Bounds on the lowest ²Σu⁺ and ²Σg⁺ levels of three electrons on four charges 3/4 (line with spacings R, 3R/2 and R, R = 2.5 bohr)

Three electrons move in the continuum around fixed point charges: X(1), X(2), X(3) and X(4) lie on a line in that order, with spacings R, 3R/2 and R, where R = 2.5. In atomic units Ĥ = h₁ + h₂ + h₃ + 1/r₁₂ + 1/r₁₃ + 1/r₂₃, with h = −∇²/2 − (3/4)/r_X(1) − (3/4)/r_X(2) − (3/4)/r_X(3) − (3/4)/r_X(4). Energies omit the Coulomb energy among the centres, 2·(9/16)/2.5 + (9/16)/3.75 + 2·(9/16)/6.25 + (9/16)/8.75 ≈ 0.844. The point group is D∞h, of whose rotations about the z axis only multiples of 45° are used to sort the states. In each of the sectors ²Σu⁺ (transforming like z) and ²Σg⁺ (totally symmetric), the levels are E₀ ≤ E₁ ≤ …, with each multiplet counted once. Enclose E₀.

Bounds are rounded outwards (lower ones and ρ down, upper ones up). Percentage gaps come from the printed numbers.

The states of h below −0.242 are counted by the eigenvalues above 1 of its Birman–Schwinger kernel. Expanding that in 1540 Sturmians, with a bound on the rest, shows that eigenvalue number 24 is at most 0.984, so there are only 23: 5×σg + 4×σu + 3×πu + 2×πg + δg + δu. Gaussian orbitals |i⟩ approximate those, and σg + πg more allow for correlation. Bounds on their residuals prove h ≥ Σ eᵢ|i⟩⟨i| − 0.242(1 − P), where P projects on all 26. These are the main ones used below, with their radius about the centre of charge, their mean inverse distance from each kind of centre (which shows where they sit) and their e:

orbital | √⟨r²⟩ | ⟨1/r_X(1)⟩ | ⟨1/r_X(2)⟩ | e
1σg | 2.94 | 0.32 | 0.52 | −0.9391
1σu | 3.52 | 0.39 | 0.47 | −0.8762
2σg | 4.19 | 0.42 | 0.33 | −0.6683
2σu | 4.49 | 0.39 | 0.40 | −0.5545
1πu | 4.0 | 0.21 | 0.29 | −0.5207
1δg | 5.7 | 0.16 | 0.20 | −0.3354

Without repulsion a configuration has its bare energy, the sum of its e. Bazley's projection restores part of the repulsion: by Cauchy–Schwarz, 1/r₁₂ is at least the operator that is (Q r₁₂ Q)⁻¹ on a set Q of orbital pairs and 0 elsewhere. One use of it is to split Ĥ into pairs, as half the sum of hᵢ + hⱼ + 2/rᵢⱼ. Each term is then above −1.461 (³Σu⁺) as a triplet and −1.462 (¹Σg⁺) as a singlet. That gives (3/4)(−1.461 − 1.462) ≥ −2.193 for doublets, which have on average 3/2 pairs of each kind. With the three projected repulsions kept together, a state with an electron outside P is only known to lie above the other two electrons' bound plus that electron's −0.242. That is a ceiling on the bounds, at −1.635 − 0.242 = −1.877 for doublets. With all pairs in Q, the sectors with the lowest bounds are:

sector | lowest configuration | bare | configurations | E₀ ≥
²Σu⁺ | (1σg)² 1σu | −0.9391 − 0.9391 − 0.8762 = −2.7544 | 400 | −1.979
²Σg⁺ | 1σg (1σu)² | −0.9391 − 0.8762 − 0.8762 = −2.6915 | 402 | −1.933
²Πu | (1σg)² 1πu | −0.9391 − 0.9391 − 0.5207 = −2.3989 | 552 | ceiling
²Πg | 1σg 1σu 1πu | −0.9391 − 0.8762 − 0.5207 = −2.3360 | 552 | ceiling
²Δg | (1σg)² 1δg | −0.9391 − 0.9391 − 0.3354 = −2.2136 | 357 | ceiling
²Δu | 1σg 1σu 1δg | −0.9391 − 0.8762 − 0.3354 = −2.1507 | 357 | ceiling
²Σg⁻ | 1σg (1πu)² | −0.9391 − 0.5207 − 0.5207 = −1.9805 | 236 | ceiling
²Σu⁻ | 1σu (1πu)² | −0.8762 − 0.5207 − 0.5207 = −1.9176 | 236 | ceiling

The next bare energies in ²Σu⁺ are 1σg 1σu 2σg at −2.4836, (1σg)² 2σu at −2.4327 and (1σu)² 2σu at −2.3069. The next bare energies in ²Σg⁺ are (1σg)² 2σg at −2.5465, (1σu)² 2σg at −2.4207 and 1σg 1σu 2σu at −2.3698. With Q limited to pairs of the lowest orbitals (22 s in all), the ceiling and the first two levels' bounds are:

orbitals | ²Σu⁺ ceiling | E₀ ≥ | E₁ ≥ | ²Σg⁺ ceiling | E₀ ≥ | E₁ ≥
2 | −1.881 | −2.303 | −2.213 | −1.881 | −2.307 | −2.276
3 | −1.879 | −2.192 | −2.058 | −1.879 | −2.185 | −2.065
4 | −1.879 | −2.056 | −1.987 | −1.879 | −2.064 | −1.981
8 | −1.878 | −2.056 | −1.984 | −1.878 | −2.064 | −1.976
12 | −1.878 | −1.984 | −1.944 | −1.878 | −1.951 | −1.941
23 | −1.877 | −1.981 | ceiling | −1.877 | −1.937 | ceiling
24 | −1.877 | −1.980 | ceiling | −1.877 | −1.935 | ceiling
26 | −1.877 | −1.979 | ceiling | −1.877 | −1.933 | ceiling

For a normalized ψ of K symmetrized correlated Gaussians, λ = ⟨Ĥ⟩ is an upper bound and r = (Ĥ − λ)ψ is the residual. If λ < ρ ≤ E₁, then (Ĥ − E₀)(Ĥ − ρ) ≥ 0, which gives Temple's E₀ ≥ λ − ‖r‖²/(ρ − λ). Even with half its kinetic energy, h is certified to stay above −1.35. So with T the electrons' kinetic energy and any s > 0, Ĥ + c ≥ (T + s)/2 for c = 4.05 + s/2. Dividing the product by Ĥ + c discounts the residual's short wavelengths, and gives the weighted bound E₀ ≥ λ − μ(ρ + c)/(ρ − λ) for a certified μ ≥ 2⟨r|(T + s)⁻¹|r⟩. Both norms are rounded up far enough to cover the rounding of λ.

²Σu⁺ has ρ = −1.877, s = 1 and c = 4.55:

K | λ | ‖r‖² | μ | Temple's bound | weighted bound | seconds
4 | −1.902 | 0.339 | 0.0795 | −15.5 | −10.403 | 0.2
8 | −1.933 | 0.258 | 0.0366 | −6.55 | −3.680 | 0.5
16 | −1.950 | 0.220 | 0.0188 | −4.97 | −2.639 | 1.3
32 | −1.957 | 0.127 | 0.00692 | −3.55 | −2.189 | 3.8
64 | −1.9597 | 0.0752 | 0.00218 | −2.870 | −2.0302 | 13
128 | −1.9605 | 0.0432 | 0.000623 | −2.478 | −1.9805 | 51
256 | −1.96076 | 0.0219 | 0.000165 | −2.223 | −1.96603 | 160

In the last row ρ − λ = 0.08376, so the weighted bound subtracts 0.000165·2.673/0.08376 ≤ 0.00527.

²Σg⁺ has ρ = −1.877, s = 1 and c = 4.55:

K | λ | ‖r‖² | μ | Temple's bound | weighted bound | seconds
4 | −1.841 | 0.364 | 0.0864 | no bound | no bound | 0.2
8 | −1.882 | 0.293 | 0.0457 | −60.5 | −26.314 | 0.5
16 | −1.901 | 0.228 | 0.0219 | −11.41 | −4.341 | 1.4
32 | −1.910 | 0.147 | 0.00855 | −6.37 | −2.603 | 4.0
64 | −1.913 | 0.0938 | 0.00281 | −4.52 | −2.122 | 15
128 | −1.9147 | 0.0523 | 0.000781 | −3.31 | −1.9701 | 57
256 | −1.9150 | 0.0261 | 0.000174 | −2.602 | −1.9273 | 230

In the last row ρ − λ = 0.0380, so the weighted bound subtracts 0.000174·2.673/0.0380 ≤ 0.0123.

Here are the lower bounds together. In brackets is each one's gap to the best upper bound, relative to the ionization energy (the ion's ground energy, from a separate trial function, less this level's upper bound: −1.632 + 1.960 = 0.328 for ²Σu⁺, −1.632 + 1.915 = 0.283 for ²Σg⁺).

method | ²Σu⁺ | ²Σg⁺
bare | −2.7544 (242%) | −2.6915 (274%)
pairs | −2.193 (71%) | −2.193 (98%)
Bazley, 26 orbitals | −1.979 (5.6%) | −1.933 (6.4%)
Temple | −2.223 (80%) | −2.602 (243%)
weighted | −1.96603 (1.6%) | −1.9273 (4.3%)
E₀ ∈ | [−1.96603, −1.96076] | [−1.9273, −1.9150]

²Σg⁺ − ²Σu⁺ is in [0.03346, 0.05103], and the first row whose bound on ²Σg⁺ proves that order is "Bazley, 26 orbitals". Adding at most 0.845 for the centres puts ²Σu⁺ below −1.115, at least 0.271 below separated centres with one 1s electron on a charge 3/4, one 1s electron on another charge 3/4 and one 1s electron on another charge 3/4 (−9/32 − 9/32 − 9/32 = −0.84375), which is not the only way to break up. The lowest doublet is ²Σu⁺, as the same methods give ²Σg⁺ ≥ −1.9273 and at least −1.877 in every other sector. The last trial functions have these means, which are not bounds (Σ runs over the electrons or their pairs, and equivalent centres are averaged):

state | kinetic energy | r₁₂ | Σ1/rᵢⱼ | Σ1/r_X(1) | Σ1/r_X(2)
²Σu⁺ | 0.868 | 5.61 | 0.681 | 1.105 | 1.234
²Σg⁺ | 0.931 | 5.76 | 0.665 | 1.128 | 1.212